Ground-state bootstrap of a soft mode with two components

On the whole of ℝ², with ħ = 1, H = ½(p_x² + p_y²) + V and
  V = (x² + y²) + 0.5(x² + y²)² + 0.5x²y² + 0.25(x² + y²)³ + (x³ − 3xy²).
Bound the ground energy E₀ on both sides.

Bounds, including derived ones, are rounded outwards (lower ones down, upper ones up). Widths, growth factors and percentages come from the printed numbers, and keep two significant digits.

Expanded, V = 0.25x⁶ + 0.75x⁴y² + 0.75x²y⁴ + 0.25y⁶ + 0.5x⁴ + 1.5x²y² + 0.5y⁴ + x³ − 3xy² + x² + y². The ground state is invariant under y → −y. The partial derivatives of V are
  V_x = 1.5x⁵ + 3x³y² + 1.5xy⁴ + 2x³ + 3xy² + 3x² − 3y² + 2x
  V_y = 1.5x⁴y + 3x²y³ + 1.5y⁵ + 3x²y + 2y³ − 6xy + 2y
Stationarity, ⟨[H, O]⟩ = 0, gives
  O = xp_x: ⟨p_x²⟩ = 1.5⟨x⁶⟩ + 3⟨x⁴y²⟩ + 1.5⟨x²y⁴⟩ + 2⟨x⁴⟩ + 3⟨x²y²⟩ + 3⟨x³⟩ − 3⟨xy²⟩ + 2⟨x²⟩
  O = yp_y: ⟨p_y²⟩ = 1.5⟨x⁴y²⟩ + 3⟨x²y⁴⟩ + 1.5⟨y⁶⟩ + 3⟨x²y²⟩ + 2⟨y⁴⟩ − 6⟨xy²⟩ + 2⟨y²⟩
  O = p_x: 1.5⟨x⁵⟩ + 3⟨x³y²⟩ + 1.5⟨xy⁴⟩ + 2⟨x³⟩ + 3⟨xy²⟩ + 3⟨x²⟩ − 3⟨y²⟩ + 2⟨x⟩ = 0
So E₀ = ⟨ε⟩, with ε = x⁶ + 3x⁴y² + 3x²y⁴ + y⁶ + 1.5x⁴ + 4.5x²y² + 1.5y⁴ + 2.5x³ − 7.5xy² + 2x² + 2y².

Every state has ⟨O†O⟩ ≥ 0, and the ground state also has ⟨O†[H, O]⟩ ≥ 0, as O cannot lower its energy. For O = ∂_x + W, with a polynomial W, these are ⟨P⟩ ≥ 0 and ⟨N⟩ ≥ 0, where
  P = xV_x + W² − W_x, N = ½V_xx − 2WV_x + 0.5|∇W|², and likewise in the other variables.

From below:
  O = ∂_x + 1.8x + 0.46x² − 0.42y² + 0.38x³ + 0.5xy²: P₁ = 1.6444x⁶ + 3.38x⁴y² + 1.75x²y⁴ + 0.3496x⁵ + 0.1408x³y² − 0.42xy⁴ + 3.5796x⁴ + 4.4136x²y² + 0.1764y⁴ + 4.656x³ − 4.512xy² + 4.1x² − 0.5y² − 0.92x − 1.8
  O = ∂_y + 1.8y − 0.93xy + 0.46x²y + 0.38y³: P₂ = 1.7116x⁴y² + 3.3496x²y⁴ + 1.6444y⁶ − 0.8556x³y² − 0.7068xy⁴ + 5.5209x²y² + 3.368y⁴ − 9.348xy² − 0.46x² + 4.1y² + 0.93x − 1.8
  ε − 0.5P₁ − 0.5P₂ = 0.1778x⁶ + 0.4542x⁴y² + 0.4502x²y⁴ + 0.1778y⁶ − 0.1748x⁵ + 0.3574x³y² + 0.5634xy⁴ − 0.2898x⁴ − 0.46725x²y² − 0.2722y⁴ + 0.172x³ − 0.57xy² + 0.18x² + 0.2y² − 0.005x + 1.8
This equals 1.798 + Σ vᵀGv, where the positive pivots of G's Gaussian elimination show that it is a sum of squares:
  v = (xy², x³, y², x², x, 1), G = [0.2302, 0.1271, 0.1017, −0.061, −0.15, 0.0017; 0.1271, 0.1778, 0.0897, −0.0874, −0.17, 0.0025; 0.1017, 0.0897, 0.0678, −0.048625, −0.0967, 0; −0.061, −0.0874, −0.048625, 0.0502, 0.0835, −0.0013; −0.15, −0.17, −0.0967, 0.0835, 0.1826, −0.0025; 0.0017, 0.0025, 0, −0.0013, −0.0025, 0.002], pivots ≈ 0.23, 0.11, 0.012, 0.0053, 0.013, 0.0018
  v = (y³, x²y, xy, y), G = [0.1778, 0.11, 0.18, −0.17; 0.11, 0.2, 0.15, −0.15; 0.18, 0.15, 0.23, −0.19; −0.17, −0.15, −0.19, 0.2], pivots ≈ 0.18, 0.13, 0.036, 0.022
Hence E₀ ≥ 1.798.

From above:
  O = ∂_x + 3.5x + 0.1xy²: N₃ = −0.3x⁶y² − 0.6x⁴y⁴ − 0.3x²y⁶ − 10.5x⁶ − 21.4x⁴y² − 11.1x²y⁴ − 0.6x³y² + 0.6xy⁴ − 10.25x⁴ − 16.88x²y² + 0.755y⁴ − 21x³ + 21xy² − 11x² + 1.85y² + 3x + 7.125
  O = ∂_y + 3.6y − 0.1x²y: N₄ = 0.3x⁶y² + 0.6x⁴y⁴ + 0.3x²y⁶ − 10.2x⁴y² − 21.2x²y⁴ − 10.8y⁶ − 1.2x³y² + 0.755x⁴ − 16.68x²y² − 10.65y⁴ + 43.2xy² + 1.14x² − 11.4y² − 3x + 7.48
  −ε − 0.14N₃ − 0.14N₄ − 0.02V_x = 0.47x⁶ + 1.424x⁴y² + 1.522x²y⁴ + 0.512y⁶ − 0.03x⁵ + 0.192x³y² − 0.114xy⁴ − 0.1707x⁴ + 0.1984x²y² − 0.1147y⁴ + 0.4x³ − 1.548xy² − 0.6796x² − 0.603y² − 0.04x − 2.0447
This equals −2.8 + Σ vᵀGv:
  v = (xy², x³, y², x², x, 1), G = [2.398, −0.338, −0.057, 0.057, −0.159, −0.724; −0.338, 0.47, 0.039, −0.015, −0.336, 0.195; −0.057, 0.039, 0.4753, 0.4482, −0.05, −0.4465; 0.057, −0.015, 0.4482, 0.5013, 0.005, −0.507; −0.159, −0.336, −0.05, 0.005, 0.3344, −0.02; −0.724, 0.195, −0.4465, −0.507, −0.02, 0.7553], pivots ≈ 2.4, 0.42, 0.47, 0.070, 0.0061, 0.025
  v = (y³, x²y, y), G = [0.512, −0.438, −0.295; −0.438, 2.1, −0.19; −0.295, −0.19, 0.29], pivots ≈ 0.51, 1.7, 0.0066
Hence E₀ ≤ 2.8.

Give weight 1 to x and y and weight 3 to each momentum. Both conditions, for all O up to a total weight, and stationarity, for products of two such O, form a semidefinite program in the moments. Its least and greatest ⟨H⟩ bound E₀, and its duals are checked exactly. The width between the bounds is relative to the zero-point energy, E₀ − min V ≈ 1.87.

constraints | free moments | lower | upper | width | seconds
⟨V⟩ with position moments only | 15 | −0.0001 | none | — | 0.02
weight 3, without ⟨O†[H, O]⟩ ≥ 0 | 14 | 1.817 | none | — | 0.03
weight 3 (12 operators) | 19 | 1.817 | 2.41 | 0.32 | 0.05
weight 4 (21 operators) | 34 | 1.8618 | 1.8784 | 0.0089 | 0.1
weight 5 (33 operators) | 52 | 1.87009 | 1.87101 | 4.9×10⁻⁴ | 0.3
weight 6 (51 operators) | 70 | 1.8705428 | 1.870570 | 1.5×10⁻⁵ | 1
weight 7 (75 operators) | 97 | 1.87054687 | 1.87054691 | 2.1×10⁻⁸ | 3

Trial states give E₀ ≤ 1.899 (Hartree product) and E₀ ≤ 1.87054689 (44 oscillator states a variable). The bootstrap's upper bound passes the first at weight 4.

With constraints left out at weight 5, each bound's distance from the opposite end of the best interval, [1.87054687, 1.87054689], grows by the factor in brackets:

restriction | lower | upper
momenta appear in no product | 1.8669 (×8.0) | 2.19 (×690)
no O above weight 3 mixes variables | 1.8619 (×19) | 2.01 (×300)
⟨O†O⟩ only without momenta | 1.31 (×1200) | 2.01 (×300)
⟨O†[H, O]⟩ ≥ 0 only to weight 4, stationarity kept | 1.87004 (×1.1) | 1.8746 (×8.8)
no O of weight 5 acts on x | 1.8666 (×8.6) | 1.8769 (×14)

The same constraints bound other means. The further columns are uncertified.

mean of | certified at weight 5 | a loose optimum at weight 3, without ⟨O†[H, O]⟩ ≥ 0 | Hartree product state
x | [−0.00274, −0.00180] | −0.0051 | 0.011
x² | [0.22663, 0.22724] | 0.24 | 0.22
y² | [0.22604, 0.22665] | 0.24 | 0.22
x²y² | [0.04739, 0.04763] | 0.050 | 0.048
x⁴ | [0.14486, 0.14557] | 0.16 | 0.14
p_x² | [1.1422, 1.1434] | 1.10 | 1.16

The variance of x is at least 0.226, so the dipole sum rule makes its polarizability at least 4 × 0.226² ≥ 0.204. A Gaussian with variances 0.21 and 0.21 gives E₀ ≤ 1.9201, above the best upper bound by 2.6% of the zero-point energy. The harmonic approximation min V + ½Σω, with min V ≈ 0 and ω ≈ 1.41, 1.41, gives 1.41, which is provably too low.